Eight electrons with spin and two valleys in a two-dimensional parabolic dot

N = 8 electrons with spin and two valleys have H = Σ½(pᵢ² + rᵢ²) + ΣV(rᵢⱼ) on ℝ², in oscillator units, with V = 10/r for each of 28 pair distances r. E is the ground-state energy.

Bounds are rounded outwards (lower ones down, upper ones up), and the constants in the tangent bound in the safe direction. Gaps come from the printed numbers.

Filling shells gives 4 × 1 + 4 × 2 = 12 for V = 0, of which 11 is internal. Keeping fractions x of the internal kinetic energy and y of the trap leaves 11√(xy).

Tangent: convexity in r² gives 1/r ≥ 3/(2 × 4.35) − r²/(2 × 4.35³). Over 28 pairs that uses 8 × 10/4.35³ ≤ 0.97191 of the trap, so E ≥ 1 + 11√0.02809 + 420/4.35, at least 99.39.

Pairs: give them 0.9 of the kinetic energy and 0.99 of the trap, as 1.8p²/8 + 0.99r²/16 + 10/r each. Its levels are certified to be at least 3.6732 if even and 3.6855 if odd, and the Young diagram [4²] allows the most even pairs, (28 + 8)/2 = 18. So E ≥ 1 + 11√(0.1 × 0.01) + 18 × 3.6732 + 10 × 3.6855 ≥ 104.32. Giving them everything, as Hall and Post do, yields 104.65, which is better.

Onsager: centre a countercharge 8 on the centre of mass, ρ = 0, with surface density ∝ √(5.8² − ρ²). In the plane its potential is at least 6π(1 − ρ²/67.28)/5.8, and its self-energy is 19.2π/5.8. Spreading each electron on a sphere of radius 5.8/√24 costs at most √24/5.8. As field energy is positive, ΣV + 0.966089 × ½Σρᵢ² ≥ 10 × (15.5996 − 6.7572) up to rounding, so E ≥ 1 + 11√0.033911 + 88.4240, at least 91.44.

From above, average the C(8, 4) determinants of least quanta at internal frequency Ω. By relative quanta q, with 1/r in units of √(πΩ/2):
q | pairs | ⟨1/r⟩ | product
0 | 195/14 | 1 | 13.929
1 | 85/7 | 1/2 | 6.071
2 | 27/14 | 1/2 | 0.964
The sum is 20.964, so the energy is 1 + 5.5(Ω + 1/Ω) + 262.745√Ω, and Ω = 0.12 gives E ≤ 138.52.

Relative to the shift 138.52 − 12, the gaps are 31% for the tangent, 27% for pairs and 37% for Onsager, so 104.65 ≤ E ≤ 138.52.

For other N:
N | free | tangent point | tangent bound | radius | Onsager | Ω | upper
4 | 4 | 3.45 | 27.56 | 4.65 | 20.59 | 0.12 | 39.73
7 | 10 | 4.15 | 78.19 | 5.55 | 69.70 | 0.12 | 109.52
9 | 14 | 4.5 | 122.44 | 6 | 115.66 | 0.11 | 170.37
16 | 32 | 5.45 | 334.61 | 7.25 | 350.50 | 0.1 | 462.58